Anisotropic two-photon Rabi model with a Kerr term: which of two sectors lies lower

A doublet (σz = ±1, σ₊ = σ₋† = |↑⟩⟨↓|) couples to an untruncated oscillator a. In units of a's quantum,
H = a†a + 0.25σz + 0.25a†²a² + 0.2(a²σ₊ + a†²σ₋) + 0.1(a†²σ₊ + a²σ₋).
E₁ is the lowest energy among the states that H connects to |0,↓⟩ (no quanta), and E₂ the same for |0,↑⟩. Enclose E₂ − E₁.

Bounds are rounded outwards (lower ones down, upper ones up), and pivots are rounded down. Gaps come from the printed numbers.

First sector. a²σ₊ annihilates |0,↓⟩, and a†²σ₊ and a†²σ₋ alternately generate |0,↓⟩, |2,↑⟩, |4,↓⟩, |6,↑⟩, |8,↓⟩, …. In this chain d(n) = ⟨n|H|n⟩ and β(n) = ⟨n−1|H|n⟩², counting sites from 0.
|4j,↓⟩: d(2j) = 4j − 0.25 + 0.25(4j)(4j−1) = 4j² + 3j − 0.25, β(2j) = 0.04(4j)(4j−1).
|4j+2,↑⟩: d(2j+1) = (4j+2) + 0.25 + 0.25(4j+2)(4j+1) = 4j² + 7j + 2.75, β(2j+1) = 0.01(4j+2)(4j+1).
Thus d = −0.25, 2.75, 6.75, 13.75, 21.75, 32.75, 44.75, 59.75, … and β = 0, 0.02, 0.48, 0.3, 2.24, 0.9, 5.28, 1.82, ….

Second sector. a²σ₋ annihilates |0,↑⟩, and a†²σ₋ and a†²σ₊ alternately generate |0,↑⟩, |2,↓⟩, |4,↑⟩, |6,↓⟩, |8,↑⟩, ….
|4j,↑⟩: d(2j) = 4j + 0.25 + 0.25(4j)(4j−1) = 4j² + 3j + 0.25, β(2j) = 0.01(4j)(4j−1).
|4j+2,↓⟩: d(2j+1) = (4j+2) − 0.25 + 0.25(4j+2)(4j+1) = 4j² + 7j + 2.25, β(2j+1) = 0.04(4j+2)(4j+1).
Thus d = 0.25, 2.25, 7.25, 13.25, 22.25, 32.25, 45.25, 59.25, … and β = 0, 0.08, 0.12, 1.2, 0.56, 3.6, 1.32, 7.28, ….

In the first sector, ψ = (20, −1) has Σψ² = 401 and Σdψ² = −100 + 2.75 = −97.25, and the links subtract 2(20√0.02) ≥ 5.65, so ⟨H⟩ ≤ (−97.25 − 5.65)/401 ≤ −0.256. For any weight q > 0, a link can lower the energy by at most qψ(n)² + (β/q)ψ(n−1)², by a completed square. So H ≥ diag R, with R(n) = d(n) − q(n) − β(n+1)/q(n+1) and q(0) = 0. In the second sector, q(2j) = 1.6(4j) and q(2j+1) = 1.6(4j+2) give
R(2j) = 4j² + 3j + 0.25 − 1.6(4j) − 0.025(4j+1) = 4j² − 3.5j + 0.225,
R(2j+1) = 4j² + 7j + 2.25 − 1.6(4j+2) − 0.00625(4j+3) = 4j² + 0.575j − 0.96875.
Beyond site 3, R(n) ≥ R(4) = 9.225 ≥ x = 0.209, so there the pivots of H − x, eliminated inwards by p(n) = d(n) − x − β(n+1)/p(n+1), are at least q(n). From q(4) = 12.8, rounding down:
p(3): 13.041 − 0.56/12.8 → 12.997
p(2): 7.041 − 1.2/12.997 → 6.948
p(1): 2.041 − 0.12/6.948 → 2.023
p(0): 0.041 − 0.08/2.023 → 0.001
All are positive, so E₂ ≥ 0.209 > −0.256 ≥ E₁.

Conversely, for E₂, ψ = (20, −3) has Σψ² = 409 and Σdψ² = 100 + 20.25 = 120.25, and the links subtract 2(60√0.08) ≥ 33.94, so ⟨H⟩ ≤ (120.25 − 33.94)/409 ≤ 0.212. For E₁, q(2j) = 1.25(4j) and q(2j+1) = 1.25(4j+2) give
R(2j) = 4j² + 3j − 0.25 − 1.25(4j) − 0.008(4j+1) = 4j² − 2.032j − 0.258,
R(2j+1) = 4j² + 7j + 2.75 − 1.25(4j+2) − 0.032(4j+3) = 4j² + 1.872j + 0.154.
Beyond site 3, R(n) ≥ R(4) = 11.678 ≥ x = −0.258, and from q(4) = 10:
p(3): 14.008 − 2.24/10 → 13.784
p(2): 7.008 − 0.3/13.784 → 6.986
p(1): 3.008 − 0.48/6.986 → 2.939
p(0): 0.008 − 0.02/2.939 → 0.001
Hence 0.465 ≤ E₂ − E₁ ≤ 0.212 + 0.258 = 0.47.

With more digits, and the two gaps' sum relative to the splitting of about 0.467:
last site kept | E₁ | E₂ | both gaps/splitting | decided | time
1 | [−0.25688, −0.25665] | [0.21041, 0.21077] | 0.0013 | yes | 7 ms
2 | [−0.25680757, −0.25680665] | [0.2104392, 0.2104452] | 1.5e-5 | yes | 6 ms
3 | [−0.2568071461, −0.2568071381] | [0.210440809, 0.210440825] | 5.1e-8 | yes | 6 ms
So 0.467247947 ≤ E₂ − E₁ ≤ 0.467247972 from the last row, against 0.5 without the coupling. The last row's upper states have ⟨a†a⟩ ≈ 0.00471 and ⟨σz⟩ ≈ −0.995, against ⟨a†a⟩ ≈ 0.0386 and ⟨σz⟩ ≈ 0.962 (uncertified).

With the couplings scaled by λ:
λ | E₂ − E₁
0.25 | [0.497, 0.498]
0.5 | [0.491, 0.492]
0.75 | [0.481, 0.482]
1 | [0.467, 0.468]
1.25 | [0.449, 0.450]
1.5 | [0.427, 0.428]
2 | [0.375, 0.376]